Casimir bounds for Mn₁₁ as an 11-site fragment of the triangular lattice

All 11 sites are Mn³⁺ (s = 2). H = Σ J Sᵢ·Sⱼ over 14 bonds (model values, cm⁻¹):
J = 4 on 1–3, 2–7, 3–4, 3–8, 3–9, 4–5, 4–9, 5–6, 6–7, 6–10, 7–10, 7–11, 8–9, 10–11
Bound E₀, the lowest of its 4.9×10⁷ energies, by splitting H into solvable pieces.

Bounds are rounded outwards (lower ones down, upper ones up). Gaps, the slack and its shares come from the printed numbers.

If H is a sum of pieces, E₀ is at least the sum of their lowest eigenvalues. S(A) sums the spins on the sites A, so S(A)² = Σ s(s+1) + 2Σ Sᵢ·Sⱼ. Two such spins of sizes a and b, coupled to c (written a ⊗ b → c), have S(A)·S(B) = [c(c+1) − a(a+1) − b(b+1)]/2. Images are under (1 2)(3 7)(4 6)(8 11)(9 10).

Minimizing each bond, E₀ ≥ −14×4×2×(2 + 1) = −336. That would need S₃·S(1,4,8,9) = −4×6 = −24, below its minimum −18.

A star is a site with some of its neighbours. A linear program shares the couplings among stars:
  4 S₃·S(1,4,8,9) ≥ −4×2×(8 + 1) = −72; likewise S₇·S(2,6,10,11)
  4 S₅·S(4,6) ≥ −4×2×(4 + 1) = −40
  4 S₉·S(4,8) ≥ −4×2×(4 + 1) = −40; likewise S₁₀·S(6,11)
So E₀ ≥ −2×72 − 40 − 2×40 = −264. No weights do better: ⟨Sᵢ·Sⱼ⟩ = −6 on 1–3, 2–7; −4 on 3–4, 3–8, 3–9, 6–7, 7–10, 7–11; −5 on 4–5, 4–9, 5–6, 6–10, 8–9, 10–11 obeys all such inequalities at this energy. But it makes S(3,4,9)² = 18 + 2×(−2×4 − 5) = −8, below its minimum 0.

Adding triangles:
  4 S₃·S(1,4) ≥ −4×2×(4 + 1) = −40; likewise S₇·S(2,6)
  2 S(3,8,9)² ≥ 0; likewise S(7,10,11)²
  4 S₄·S(5,9) ≥ −4×2×(4 + 1) = −40; likewise S₆·S(5,10)
Subtract the squares' s(s+1) terms, 12×6 = 72. So E₀ ≥ −2×40 − 2×40 − 72 = −232. Bicliques such as S(3,9)·S(4,8) gain nothing.

S(A)², S(B)² and S(A)·S(B) commute, so mixed pieces are solvable too, bonded or not:
  2.22 S₃·S(1,4,8,9) + 0.445 S(1,4,8,9)² is least at 2 ⊗ 4 → 2: 2.22×(−10) + 0.445×20 = −13.3 [2 images]
  2.67 S₉·S(3,4,8) + 0.89 S(3,4,8)² is least at 2 ⊗ 3 → 1: 2.67×(−8) + 0.89×12 = −10.68 [2 images]
  4 S₅·S(4,6) ≥ −4×2×(4 + 1) = −40
  −0.89 S₉·S(1,3) + 0.89 S(1,3)² is least at 2 ⊗ 1 → 3: −0.89×2 + 0.89×2 = 0 [2 images]
  0.44 S₉·S(4,8) − 1.335 S(4,8)² is least at 2 ⊗ 4 → 2: 0.44×(−10) − 1.335×20 = −31.1 [2 images]
  −0.89 S₁·S₄ ≥ −0.89×2×2 = −3.56; likewise S₂·S₆
  −0.89 S₁·S₈ ≥ −0.89×2×2 = −3.56; likewise S₂·S₁₁
Pairs in several pieces get their full J: 2.22 + 1.78 = 4 on 1–3, 3–4, 3–8; 0.89 − 0.89 = 0 on 1–4, 1–8, 1–9; 2.67 + 2.22 − 0.89 = 4 on 3–9; 1.78 + 0.89 − 2.67 = 0 on 4–8; 2.67 + 0.89 + 0.44 = 4 on 4–9, 8–9 (and pairs equivalent by symmetry). Subtract the squares' s(s+1) terms, 7.12×6 = 42.72. So E₀ ≥ −2×13.3 − 2×10.68 − 40 − 2×31.1 − 2×3.56 − 2×3.56 − 42.72 = −207.12.

Any state's mean energy bounds E₀ from above. A collinear state with 3, 5, 7, 9, 10 down frustrates 3–9, 7–10 and gives −12×16 + 2×16 = −160. In a coupled state Sᵢ acts as gᵢS(A) (projection theorem), with g = 1 at first. Joining A to B adds the energy K times the product S(A)·S(B), where K = Σ J gᵢgⱼ over the bonds between them:
  Align S(4,8) to 4: g = 1/2.
  Align S(6,11) to 4: g = 1/2.
  S(4,8) with S₉, 4 ⊗ 2 → 2: product (6 − 20 − 6)/2 = −10, K = 2×4×(1/2) = 4, energy −40; g scales by (20 − 10)/6 = 5/3 and −2/3.
  S₁ with S(4,8,9), 2 ⊗ 2 → 4: product (20 − 6 − 6)/2 = 4, K = 0, energy 0; g scales by 1/2 and 1/2.
  S(6,11) with S₁₀, 4 ⊗ 2 → 2: product (6 − 20 − 6)/2 = −10, K = 2×4×(1/2) = 4, energy −40; g scales by (20 − 10)/6 = 5/3 and −2/3.
  S₂ with S(6,10,11), 2 ⊗ 2 → 4: product (20 − 6 − 6)/2 = 4, K = 0, energy 0; g scales by 1/2 and 1/2.
  S(1,4,8,9) with S₃, 4 ⊗ 2 → 2: product (6 − 20 − 6)/2 = −10, K = 4×(1/2) + 2×4×(5/12) + 4×(−1/3) = 4, energy −40; g scales by (20 − 10)/6 = 5/3 and −2/3.
  S(2,6,10,11) with S₇, 4 ⊗ 2 → 2: product (6 − 20 − 6)/2 = −10, K = 4×(1/2) + 2×4×(5/12) + 4×(−1/3) = 4, energy −40; g scales by (20 − 10)/6 = 5/3 and −2/3.
  S(1,3,4,8,9) with S(2,6,7,10,11), 2 ⊗ 2 → 4: product (20 − 6 − 6)/2 = 4, K = 0, energy 0; g scales by 1/2 and 1/2.
  S(1,2,3,4,6…11) with S₅, 4 ⊗ 2 → 2: product (6 − 20 − 6)/2 = −10, K = 2×4×(25/72) = 25/9, energy −250/9.
So E₀ ≤ −4×40 − 250/9 = −1690/9, with S = 2.

method | certified E₀ | relative gap to −193.72
14 bonds | ≥ −336.00 | 73%
+ 41 stars | ≥ −264.00 | 36%
+ 4 triangles | ≥ −232.00 | 20%
+ 2 bicliques | ≥ −232.00 | 20%
13 pieces as above | ≥ −207.12 | 6.9%
SDP, ⟨O†O⟩ ≥ 0 for O linear in the spins (30 moments, <0.1 s) | ≥ −240.01 | 24%
SDP, O quadratic (820 moments, 0.7 s) | ≥ −194.49 | 0.40%
collinear | ≤ −160.00 | 17%
coupled | ≤ −187.77 | 3.1%
matrix-product state (80 multiplets kept, S = 2, 2 s) | ≤ −193.72 | 0

Uncertified ⟨Sᵢ·Sⱼ⟩, averaged over images, in the matrix-product state (coupled state in brackets): −5.15 (−5.00) on 1–3, −3.97 (−4.17) on 3–4, −4.10 (−4.17) on 3–8, 3.27 (3.33) on 3–9, −4.57 (−3.47) on 4–5, −4.62 (−5.00) on 4–9, −5.09 (−5.00) on 8–9. The last split's slack, −193.72 + 207.12 = 13.4, divides among its pieces by how far their means in that state (from unrounded correlations) exceed their minima:
piece | mean | minimum | share with images
2.67 S₉·S(3,4,8) + 0.89 S(3,4,8)² | −8.62 | −10.68 | 31%
4 S₅·S(4,6) | −36.53 | −40 | 26%
−0.89 S₉·S(1,3) + 0.89 S(1,3)² | 1.12 | 0 | 17%
−0.89 S₁·S₈ | −2.98 | −3.56 | 9%
−0.89 S₁·S₄ | −3.02 | −3.56 | 8%
0.44 S₉·S(4,8) − 1.335 S(4,8)² | −30.64 | −31.1 | 7%
2.22 S₃·S(1,4,8,9) + 0.445 S(1,4,8,9)² | −13.10 | −13.3 | 3%
Rounding makes the shares total 101%.